A self-gravitating Bose mixture of 3 + 3 particles with masses 1 and 5

In the 3D continuum (ħ = 1), 3 bosons A of mass 1 and 3 bosons B of mass 5 attract through −g/r, with g = 1 for AA, 25 for BB and 5 for AB. Bound the lowest energy E at zero total momentum.

Final and intermediate bounds are rounded outwards (lower ones down, upper ones up). Gaps come from the printed bounds.

1. Sharing the kinetic energy. Give like pairs k = (pᵢ − pⱼ)/2, and unlike ones, with i in A, k = xpᵢ − ypⱼ, where x + y = 1. Each k is conjugate to its pair's separation, so if the kinetic energy is Σ ak², H is a sum of hydrogen atoms, each at least −g²/(4a). Let S and S′ be each species' sum of p², and ±Q its total momentum. Then Σ k² is (3S − Q²)/4 over AA, (3S′ − Q²)/4 over BB, and 3x²S + 3y²S′ + 2xyQ² over AB. Matching the kinetic energy fixes the three a. The best x below comes from a scan.
x = 5/6: (1/9)(3S − Q²)/4 + (1/9)(3S′ − Q²)/4 + 0.2(25S/12 + S′/12 + 5Q²/18) = S/2 + S′/10,
so E ≥ −(3·1²/(1/9) + 3·25²/(1/9) + 9·5²/0.2)/4 = −18027/4 ≥ −4507.
x = 0.9: (7/375)(3S − Q²)/4 + (47/375)(3S′ − Q²)/4 + 0.2(2.43S + 0.03S′ + 0.18Q²) = S/2 + S′/10,
so E ≥ −(3·1²/(7/375) + 3·25²/(47/375) + 9·5²/0.2)/4 ≥ −4062.

2. Local energy. For ψ > 0, E is at least the least Hψ/ψ (Barta). Take a product of e^(−cr) over pairs, with c = μg and μ the reduced mass. Every 1/r cancels, each pair leaves −c²/(2μ), and each angle leaves −w cos θ, with w the product of the corner's two c over its mass. Maximize each triangle's three angles together. With unit vectors eᵢ along the opposite sides, taken round the triangle, Σ wᵢ cos θᵢ = w₁w₂w₃(Σ 1/wᵢ² − |Σ eᵢ/wᵢ|²)/2. Drop the square, unless one 1/w outweighs the other two: then the maximum is on a line, the two larger w less the smallest. Here c = 1/2 for AA, 125/2 for BB and 25/6 for AB, and the pairs leave −3·(1/4) − 3·(3125/4) − 9·(125/12) = −9753/4.
One triangle AAA: w = 1/4, 1/4, 1/4 give at most 3·(1/4)/2 = 0.375
Nine triangles AAB: w = 25/12, 25/12, 125/36 give at most ((125/36)·(25/12)/(25/12) + (125/36)·(25/12)/(25/12) + (25/12)·(25/12)/(125/36))/2 ≤ 4.098
Nine triangles ABB: w = 625/36, 625/12, 625/12 give at most 625/12 + 625/12 − 625/36 ≤ 86.81
One triangle BBB: w = 3125/4, 3125/4, 3125/4 give at most 3·(3125/4)/2 ≤ 1172
So E ≥ −9753/4 − 0.375 − 9·4.098 − 9·86.81 − 1172 ≥ −4429.

3. Product states. Any state bounds E from above, by −V²/(4T) after the best dilation, where V is its attraction and T its kinetic energy less the centre of mass's. N particles of mass m add N(1/m − 1/18)⟨p²⟩/2 to T. Clouds from e^(−ar) and e^(−br) have ⟨1/r₁₂⟩ = ab(a² + 3ab + b²)/(a + b)³, which is 5a/8 at a = b. For e^(−ar²/2) and e^(−br²/2) it's 2√(ab/(π(a + b))). T is 17/12 of an A's ⟨p²⟩ plus 13/60 of a B's.
With A in e^(−r) and B in e^(−7r), T = 17/12 + (13/60)·49 = 361/30 and V = 3·5·1/8 + 75·5·7/8 + 45·7·(1² + 3·7 + 7²)/8³ ≥ 373.68. So E ≤ −373.68²/(4·(361/30)) ≤ −2901.
With A in e^(−r²/2) and B in e^(−20r²), T = 1.5·(17/12 + (13/60)·40) = 121/8 and V = (2/√π)(3·√(1/2) + 75·√20 + 45·√(40/41)) ≥ 431.01. So E ≤ −431.01²/(4·(121/8)) ≤ −3070.

Result: −4062 ≤ E ≤ −3070. Relative to the trial state's total binding, 3070, the gaps are 46.8% (shared kinetic energy at x = 5/6), 32.3% (shared kinetic energy at x = 0.9) and 44.3% (local energy).

Second case. 3 bosons A of mass 1 and 3 bosons B of mass 5 attract through −g/r, with g = 1 for AA, 1 for BB and 1 for AB.

1. Sharing the kinetic energy.
x = 5/6: (1/9)(3S − Q²)/4 + (1/9)(3S′ − Q²)/4 + 0.2(25S/12 + S′/12 + 5Q²/18) = S/2 + S′/10,
so E ≥ −(3·1²/(1/9) + 3·1²/(1/9) + 9·1²/0.2)/4 = −24.75.
x = 0.78: (1687/9375)(3S − Q²)/4 + (887/9375)(3S′ − Q²)/4 + 0.2(1.8252S + 0.1452S′ + 0.3432Q²) = S/2 + S′/10,
so E ≥ −(3·1²/(1687/9375) + 3·1²/(887/9375) + 9·1²/0.2)/4 ≥ −23.35.

2. Local energy. Here c = 1/2 for AA, 5/2 for BB and 5/6 for AB, and the pairs leave −3·(1/4) − 3·(5/4) − 9·(5/12) = −33/4.
One triangle AAA: w = 1/4, 1/4, 1/4 give at most 3·(1/4)/2 = 0.375
Nine triangles AAB: w = 5/12, 5/12, 5/36 give at most 5/12 + 5/12 − 5/36 ≤ 0.6945
Nine triangles ABB: w = 25/36, 5/12, 5/12 give at most ((25/36)·(5/12)/(5/12) + (25/36)·(5/12)/(5/12) + (5/12)·(5/12)/(25/36))/2 ≤ 0.8195
One triangle BBB: w = 5/4, 5/4, 5/4 give at most 3·(5/4)/2 = 1.875
So E ≥ −33/4 − 0.375 − 9·0.6945 − 9·0.8195 − 1.875 ≥ −24.13.

3. Product states. T is 17/12 of an A's ⟨p²⟩ plus 13/60 of a B's.
With A in e^(−4r) and B in e^(−9r), T = (17/12)·16 + (13/60)·81 = 2413/60 and V = 3·5·4/8 + 3·5·9/8 + 9·4·9·(4² + 3·4·9 + 9²)/13³ ≥ 54.607. So E ≤ −54.607²/(4·(2413/60)) ≤ −18.53.
With A in e^(−r²) and B in e^(−9r²/2), T = 1.5·((17/12)·2 + (13/60)·9) = 7.175 and V = (2/√π)(3·√1 + 3·√(9/2) + 9·√(18/11)) ≥ 23.556. So E ≤ −23.556²/(4·7.175) ≤ −19.33.

Result: −23.35 ≤ E ≤ −19.33. Relative to the trial state's total binding, 19.33, the gaps are 28.0% (shared kinetic energy at x = 5/6), 20.8% (shared kinetic energy at x = 0.78) and 24.8% (local energy). Alone, each species' energy is at least −N²(N − 1)mg²/16 (Hall–Post), or −9/8 − 45/8 in all, so mixing gains at least 12.58.

Third case. 3 bosons A of mass 1 and 3 bosons B of mass 5 attract through −g/r, with g = 3 for AA, 2 for BB and 1 for AB.

1. Sharing the kinetic energy.
x = 5/6: (1/9)(3S − Q²)/4 + (1/9)(3S′ − Q²)/4 + 0.2(25S/12 + S′/12 + 5Q²/18) = S/2 + S′/10,
so E ≥ −(3·3²/(1/9) + 3·2²/(1/9) + 9·1²/0.2)/4 = −99.
x = 3/4: (13/60)(3S − Q²)/4 + (1/12)(3S′ − Q²)/4 + 0.2(27S/16 + 3S′/16 + 3Q²/8) = S/2 + S′/10,
so E ≥ −(3·3²/(13/60) + 3·2²/(1/12) + 9·1²/0.2)/4 = −4077/52 ≥ −78.41.

2. Local energy. Here c = 3/2 for AA, 5 for BB and 5/6 for AB, and the pairs leave −3·(9/4) − 3·5 − 9·(5/12) = −51/2.
One triangle AAA: w = 9/4, 9/4, 9/4 give at most 3·(9/4)/2 = 3.375
Nine triangles AAB: w = 5/4, 5/4, 5/36 give at most 5/4 + 5/4 − 5/36 ≤ 2.362
Nine triangles ABB: w = 25/36, 5/6, 5/6 give at most ((5/6)·(5/6)/(25/36) + (5/6)·(25/36)/(5/6) + (5/6)·(25/36)/(5/6))/2 ≤ 1.195
One triangle BBB: w = 5, 5, 5 give at most 3·5/2 = 7.5
So E ≥ −51/2 − 3.375 − 9·2.362 − 9·1.195 − 7.5 ≥ −68.39.

3. Product states. T is 17/12 of an A's ⟨p²⟩ plus 13/60 of a B's.
With A in e^(−2r) and B in e^(−5r), T = (17/12)·4 + (13/60)·25 = 133/12 and V = 9·5·2/8 + 6·5·5/8 + 9·2·5·(2² + 3·2·5 + 5²)/7³ ≥ 45.481. So E ≤ −45.481²/(4·(133/12)) ≤ −46.65.
With A in e^(−r²) and B in e^(−11r²/2), T = 1.5·((17/12)·2 + (13/60)·11) = 7.825 and V = (2/√π)(9·√1 + 6·√(11/2) + 9·√(22/13)) ≥ 39.244. So E ≤ −39.244²/(4·7.825) ≤ −49.20.

Result: −68.39 ≤ E ≤ −49.20. Relative to the trial state's total binding, 49.20, the gaps are 101% (shared kinetic energy at x = 5/6), 59.4% (shared kinetic energy at x = 3/4) and 39.0% (local energy). Alone, each species' energy is at least −N²(N − 1)mg²/16 (Hall–Post), or −81/8 − 45/2 in all, so mixing gains at least 16.57.